13 to 62 fermions held together by a linear potential

N identical fermions move in the three-dimensional continuum at zero total momentum, with H = Σpᵢ²/2m + Σv(rᵢⱼ) over all pairs and v(r) = r. Units are ħ = m = 1. They have four spin states. Bound the bottom E of the spectrum when these hold 4 + 4 + 3 + 2, 7 + 5 + 4 + 1 or 20 + 19 + 16 + 7 particles.

Bounds are rounded outwards (lower ones down, upper ones up), with each boson energy in the summary rounded up. Gaps come from the printed numbers.

Pairs. At zero total momentum H is the sum over pairs of ap² + v with a = 2/N (Hall–Post), so an even pair is above that operator's lowest even level, and an odd pair above its lowest odd one. Even pairs outnumber odd ones by at most Σ(column − row) over the Young diagram whose columns are the spin populations.
Stars. H is also half the sum, over each choice of a central particle, of the others moving independently around it in ap² + v with a = 1/(N − 1) (Lévy-Leblond). They must fill its levels by Pauli's rule. Let Fₙ be the sum of the lowest n states; labels such as 1p count the levels within a partial wave. A spin state with n particles then contributes [(N − n)Fₙ + nFₙ₋₁]/2.
Upper bounds come from determinants of oscillator orbitals, the lowest being exp(−r²/2s), filled in the order x, y, z, xx, xy, xz, yy, …. With Q quanta, their internal kinetic energy is (Q + (3/2)(N − 1))/2s, and their potential energy is a sum of Talmi integrals Iₖ, the means of v in the densities r²ᵏ exp(−r²/2s). As v is concave in r², any tangent α + λr² lies above it, and that solvable problem bounds E from the same side (envelope theory).

N = 4 + 4 + 3 + 2. At a = 2/13 the even and odd levels are at least 1.252 and 1.801. The diagram gives 0, so at least 39 of the 78 pairs are odd, and E ≥ 39 × 1.252 + 39 × 1.801 ≥ 119.0. At a = 1/12 the lowest states are at or above 1.021 (1s) and 1.468 (1p ×3), so E ≥ 9 F₄ + 9 F₃ + 7 F₂ + F₁ = 9 × 5.425 + 9 × 3.957 + 7 × 2.489 + 1 × 1.021 ≥ 102.8. The determinant has Q = 9 and ⟨H⟩ = 13.5/s + (127/4)I₀ + 34I₁ + (49/4)I₂. At s = 0.313, I₀, I₁, … ≈ 0.89278, 1.1904, 1.4284, so ⟨H⟩ ≈ 43.13 + 86.32 and E ≤ 129.5. The tangent at r = 1.16 has α ≈ 0.5800 and λ ≈ 0.4310, so E ≤ 78α + 27√(26λ) ≤ 135.7.

N = 7 + 5 + 4 + 1. At a = 2/17 the even and odd levels are at least 1.145 and 1.647. The diagram gives −21, so on average at least 78.5 of the 136 pairs are odd, and E ≥ 57.5 × 1.145 + 78.5 × 1.647 ≥ 195.1. At a = 1/16 the lowest states are at or above 0.927 (1s), 1.333 (1p ×3), 1.622 (2s) and 1.685 (1d ×5), so E ≥ 5 F₇ + 3.5 F₆ + 6 F₅ + 9 F₄ + 2 F₃ + 8 F₁ = 5 × 9.918 + 3.5 × 8.233 + 6 × 6.548 + 9 × 4.926 + 2 × 3.593 + 8 × 0.927 ≥ 176.6. The determinant has Q = 17 and ⟨H⟩ = 20.5/s + (2709/64)I₀ + (1051/16)I₁ + (247/32)I₂ + (283/16)I₃ + (165/64)I₄. At s = 0.273, I₀, I₁, … ≈ 0.83378, 1.1117, 1.3340, 1.5246, 1.6940, so ⟨H⟩ ≈ 75.09 + 149.95 and E ≤ 225.1. The tangent at r = 1.16 has α ≈ 0.5800 and λ ≈ 0.4310, so E ≤ 136α + 41√(34λ) ≤ 235.9.

N = 20 + 19 + 16 + 7. At a = 1/31 the even and odd levels are at least 0.744 and 1.069. The diagram gives −430, so on average at least 1160.5 of the 1891 pairs are odd, and E ≥ 730.5 × 0.744 + 1160.5 × 1.069 ≥ 1784. At a = 1/61 the lowest states are at or above 0.593 (1s), 0.853 (1p ×3), 1.038 (2s), 1.079 (1d ×5), 1.240 (2p ×3) and 1.283 (1f ×7), so E ≥ 21 F₂₀ + 31.5 F₁₉ + 9.5 F₁₈ + 23 F₁₆ + 8 F₁₅ + 27.5 F₇ + 3.5 F₆ = 21 × 22.286 + 31.5 × 21.003 + 9.5 × 19.720 + 23 × 17.154 + 8 × 15.871 + 27.5 × 6.348 + 3.5 × 5.269 ≥ 2031. The determinant has Q = 129 and ⟨H⟩ ≈ 110.25/s + 4747 √s. At s = 0.129, ⟨H⟩ ≈ 855 + 1705 and E ≤ 2560. The tangent at r = 0.944 has α ≈ 0.4720 and λ ≈ 0.5297, so E ≤ 1891α + 220.5√(124λ) ≤ 2680.

Summary. The first bound puts every pair in the even level. The gap is between the best lower bound and the upper one, relative to the trial state's kinetic energy.
N | no Pauli rule | parity | stars | upper bound | gap
4 + 4 + 3 + 2 | 97.6 | 119.0 | 102.8 | 129.5 | 24% (parity)
7 + 5 + 4 + 1 | 155.7 | 195.1 | 176.6 | 225.1 | 40% (parity)
20 + 19 + 16 + 7 | 1406 | 1784 | 2031 | 2560 | 62% (stars)
Subtracting the energy of a Gaussian state of as many bosons proves that antisymmetry costs at least 119.0 − 98.0 = 21.0 for N = 13, 195.1 − 156.3 = 38.8 for N = 17 and 2031 − 1412 = 619 for N = 62.